Two-electron density-matrix bounds for H₂PSeH with P–Se at 3.9 Å, (8e, 8o)

The model geometry is Cs, with these bond lengths in Å: P–Se 2.27; P–H1, P–H2 1.42; Se–H3 1.47. Angles: H1–P–Se 97°, H3–Se–P 93°. Dihedral: H1–P–Se–H3 133°. From there P–Se is set to 3.9 Å, the pieces moving rigidly. H is the Coulomb Hamiltonian of 8 electrons in the 8 natural orbitals of a ¹A′ CASSCF/cc-pVDZ solution, with 22 inner orbitals (16 a′, 6 a″) kept full. This finite model is defined by its integrals in double precision, and its lower bounds say nothing about the continuum.

Orbitals (Cs labels; main atomic weights):
1 (a′): σ(P–H); P 3p 50%, H1/H2 1s 44%
2 (a″): σ(P–H); H1/H2 1s 53%, P 3p 45%
3 (a′): σ(Se–H3); Se 4p 55%, H3 1s 43%
4 (a′): σ(P–Se); Se 4p 52%, P 3p 48%
5 (a′): σ*(P–Se); P 3p 52%, Se 4p 48%
6 (a′): σ*(Se–H3); H3 1s 50%, Se 4p 41%
7 (a″): σ*(P–H); P 3p 51%, H1/H2 1s 46%
8 (a′): σ*(P–H); H1/H2 1s 51%, P 3p 32%

The determinant Φ with occupations |22220000⟩ lies at −2742.1524 hartree. E is H's lowest singlet eigenvalue, in millihartree (mEh) from there, and −E will be called the correlation energy. How closely does each positivity condition bound E, and what does it forbid?

Energy bounds are rounded outwards (lower ones down, upper ones up). The gaps and percentages that follow come from the printed numbers, and are rounded down where marked ≥.

⟨H⟩ is linear in the one- and two-electron density matrices (the moments), so its minimum under conditions that every state obeys is a lower bound, here certified in interval arithmetic. The minimizing moments are called the optimum. With annihilators a, occupations n = a†a and their total N, ⟨B†B⟩ ≥ 0 for any linear combination B of monomials aa (D), a†a† (Q) or a†a (G). For aaa (T1) or a†aa (T2), the three-electron terms cancel in ⟨B†B + BB†⟩ ≥ 0. The moments are spin-invariant, and obey the sum rules ⟨X(N − 8)⟩ = ⟨XS_z⟩ = 0 for X = 1 or a†a. So the 8 electrons form 10 singlet and 18 triplet pairs, as do the 8 holes. The 616 distinct moments fill blocks of these sizes.
operators | A′ | A″
D, Q, spin 0 | 24 | 12
D, Q, spin 1 | 16 | 12
G, spin 0 | 40 | 24
G, spin 1 | 40 | 24
T1, spin 1/2 | 94 | 74
T1, spin 3/2 | 26 | 30
T2, spin 1/2 | 288 | 224
T2, spin 3/2 | 120 | 104

H couples Φ by V = 137 mEh to a function with occupations |22202000⟩ that lies Δ = 105 above it, so those two alone reach about Δ/2 − √(V² + Δ²/4) = −94. Full CI (924 ¹A′ functions) gives a state Ψ with the leading weights |22220000⟩ 0.655, |22202000⟩ 0.305, |22020200⟩ 0.0095, |11220011⟩ 0.0065, |22002200⟩ 0.0045, |20220020⟩ 0.0033 and occupations 1.979, 1.973, 1.970, 1.362, 0.638, 0.030, 0.024, 0.024. Ψ proves E ≤ −143.7467 and is numerically exact, so a lower bound's gap to that is its own slack. Among cheaper upper bounds, CISD (87 functions) gives −127.1, CISDT (299 functions) gives −127.1 and CISDTQ (625 functions) gives −143.35.

In the ladder, Pauli caps each spin orbital at one electron. An eigenvalue is the least value of a condition's mean square over B with coefficients of norm 1, and the last column has those below −10⁻⁵ of the next two conditions, at each optimum.
conditions | E ≥ | gap | gap over −E | seconds | eigenvalues
D | −4014 | 3870.2533 | 2692% | 0.3 | Q −3.0, G −12
D+Pauli | −3126 | 2982.2533 | 2075% | 0.3 | Q −1.0, G −6.0
DQ | −791 | 647.2533 | 450% | 0.3 | G −1.8, T1 −0.50
DG | −151.12 | 7.3733 | 5.1% | 0.5 | Q −0.070, T1 −0.073
DQG | −147.62 | 3.8733 | 2.7% | 0.7 | T1 −0.0082, T2 −0.015
DQG+T1 | −144.171 | 0.4243 | 0.30% | 1.4 | T2 −0.0055
DQG+T2 | −143.7601 | 0.0134 | 0.0093% | 6.7 | –
DQG+T1+T2 | −143.7592 | 0.0125 | 0.0087% | 7.4 | –

D alone lets orbital 3 [σ(Se–H3)] hold 3.97 electrons, and Pauli closes 23% of the D gap.

The D+Pauli optimum violates Q, for example on orbital 2 [σ(P–H)]. For B = a†₂↑a†₂↓, B†B = (1−n₂↑)(1−n₂↓) = 1 − n₂↑ − n₂↓ + n₂↑n₂↓ has the mean 0.008 in Ψ, but −0.997 in that optimum. In all, Q closes 78% of the D+Pauli gap. Imposing this inequality alone gives E ≥ −2763, or 16% of the gain from Q.

The DQ optimum violates G, for example on orbitals 1 [σ(P–H)] and 3 [σ(Se–H3)]. For B = a†₁↑a₃↓, B†B = (1−n₁↑)n₃↓ = n₃↓ − n₁↑n₃↓ has the mean 0.010 in Ψ, but −0.224 in that optimum. In all, G closes 99.4% of the DQ gap. Imposing this inequality alone gains next to nothing. All of G on these 2 orbitals gains next to nothing.

The DG optimum violates Q, for example on orbitals 2 [σ(P–H)], 4 [σ(P–Se)] and 5 [σ*(P–Se)]. Take B₁ = a†₂↑a†₂↓ and B₂ = a†₄↑a†₅↓.
rounded mean of | Ψ | DG
B₁†B₁ = (1−n₂↑)(1−n₂↓) = 1 − n₂↑ − n₂↓ + n₂↑n₂↓ | 0.008 | 0.004
B₂†B₂ = (1−n₄↑)(1−n₅↓) = 1 − n₄↑ − n₅↓ + n₄↑n₅↓ | 0.001 | 0.002
B₁†B₂ = a₂↓a₂↑a†₄↑a†₅↓ = a†₄↑a†₅↓a₂↓a₂↑ | 0.000 | 0.031
In the last column the cross term's size exceeds the Cauchy–Schwarz limit √(0.004×0.002) = 0.003. For B = B₁ − B₂, ⟨B†B⟩ = 0.004 + 0.002 − 2×0.031 = −0.056, against 0.009 in Ψ. In all, Q closes 47% of the DG gap. Imposing this 2×2 block alone gives E ≥ −150.96, or 4.6% of the gain from Q. All of Q on these 3 orbitals gives E ≥ −150.47, or 19% of that gain.

The DQG optimum violates T1, for example on orbitals 3 [σ(Se–H3)], 4 [σ(P–Se)] and 6 [σ*(Se–H3)]. For B = a₆↓a₄↑a₃↑ (braces are anticommutators), {B†, B} = n₃↑n₄↑n₆↓ + (1−n₃↑)(1−n₄↑)(1−n₆↓) = 1 − n₃↑ − n₄↑ − n₆↓ + n₃↑n₄↑ + n₃↑n₆↓ + n₄↑n₆↓ has the rounded mean 0.000 in Ψ, but −0.004 in that optimum. In all, T1 closes 89% of the DQG gap. Imposing this inequality alone gives E ≥ −147.51, or 3.2% of the gain from T1. All of T1 on these 3 orbitals gives E ≥ −147.38, or 7.0% of that gain.

The DQG optimum violates T2, for example on orbitals 3 [σ(Se–H3)], 5 [σ*(P–Se)] and 6 [σ*(Se–H3)]. For B = a†₅↓a₆↑a₃↑, {B†, B} = n₃↑(1−n₅↓)n₆↑ + (1−n₃↑)n₅↓(1−n₆↑) = n₅↓ − n₃↑n₅↓ + n₃↑n₆↑ − n₅↓n₆↑ has the rounded mean 0.000 in Ψ, but −0.004 in that optimum. In all, T2 closes 99.7% of the DQG gap. Imposing this inequality alone gives E ≥ −147.50, or 3.1% of the gain from T2. All of T2 on these 3 orbitals gives E ≥ −147.42, or 5.2% of that gain.

The DQG+T1 optimum violates T2, for example on orbitals 2 [σ(P–H)], 3 [σ(Se–H3)] and 6 [σ*(Se–H3)]. Take B₁ = a†₃↓a₆↓a₆↑, B₂ = n₂↓a₃↑, B₃ = n₃↓a₃↑ and B₄ = n₆↓a₃↑, with {B₁†, B₂} = 0.
rounded mean of | Ψ | DQG+T1
{B₁†, B₁} = (1−n₃↓)n₆↑n₆↓ + n₃↓(1−n₆↑)(1−n₆↓) = n₃↓ − n₃↓n₆↑ − n₃↓n₆↓ + n₆↑n₆↓ | 0.9987 | 0.9986
{B₂†, B₂} = n₂↓n₃↑ + n₂↓(1−n₃↑) | 0.9867 | 0.9861
{B₃†, B₃} = n₃↑n₃↓ + (1−n₃↑)n₃↓ | 0.9850 | 0.9850
{B₄†, B₄} = n₃↑n₆↓ + (1−n₃↑)n₆↓ | 0.0149 | 0.0150
{B₁†, B₃} = a†₆↑a†₆↓a₃↓a†₃↓a₃↓a₃↑ = a†₆↑a†₆↓a₃↓a₃↑ | −0.1186 | −0.1187
{B₁†, B₄} = a†₆↓a₆↓a₃↑a†₆↑a†₆↓a₃↓ = −a†₆↑a†₆↓a₃↓a₃↑ | 0.1186 | 0.1187
{B₂†, B₃} = n₂↓n₃↑n₃↓ + n₂↓(1−n₃↑)n₃↓ = n₂↓n₃↓ | 0.9719 | 0.9761
{B₂†, B₄} = n₂↓n₃↑n₆↓ + n₂↓(1−n₃↑)n₆↓ = n₂↓n₆↓ | 0.0147 | 0.0099
{B₃†, B₄} = n₃↑n₃↓n₆↓ + (1−n₃↑)n₃↓n₆↓ = n₃↓n₆↓ | 0.0004 | 0.0004
For B = B₁ − 3B₂ + 3B₃ − 5B₄, the last column gives ⟨B†B + BB†⟩ = 0.9986 + 9×0.9861 + 9×0.9850 + 25×0.0150 − 6×0.1187 − 10×0.1187 − 18×0.9761 + 30×0.0099 − 30×0.0004 = −0.0705, against 0.1537 in Ψ. In all, T2 closes 97% of the DQG+T1 gap. Imposing this 4×4 block alone gains next to nothing. All of T2 on these 3 orbitals gains next to nothing.

The optima's moments, here and above, are uncertified. In this selection, n with no arrow counts both spins, and S is an orbital's spin.
rounded mean of | Ψ | DQG+T1+T2 | DQG+T1 | DQG | DQ
n₁ | 1.979 | 1.979 | 1.979 | 1.975 | 1.585
n₂ | 1.973 | 1.973 | 1.972 | 1.973 | 1.585
n₃ | 1.970 | 1.970 | 1.970 | 1.968 | 1.000
n₄ | 1.362 | 1.363 | 1.365 | 1.381 | 1.003
n₅ | 0.638 | 0.638 | 0.635 | 0.619 | 0.997
n₆ | 0.030 | 0.030 | 0.030 | 0.031 | 1.000
n₇ | 0.024 | 0.024 | 0.024 | 0.027 | 0.415
n₈ | 0.024 | 0.024 | 0.024 | 0.025 | 0.415
a†₅↑a†₅↓a₄↓a₄↑ | −0.464 | −0.464 | −0.463 | −0.460 | −0.203
a†₆↑a†₆↓a₃↓a₃↑ | −0.119 | −0.119 | −0.119 | −0.120 | 0.000
a†₇↑a†₇↓a₂↓a₂↑ | −0.071 | −0.071 | −0.071 | −0.082 | −0.101
S₁·S₂ | −0.007 | −0.007 | −0.008 | −0.005 | 0.034

So −143.7592 ≤ E ≤ −143.7467. CISD provably holds at least 127.1/147.62 ≥ 86.0% of the correlation energy by DQG, and 127.1/143.7592 ≥ 88.4% by DQG+T1+T2.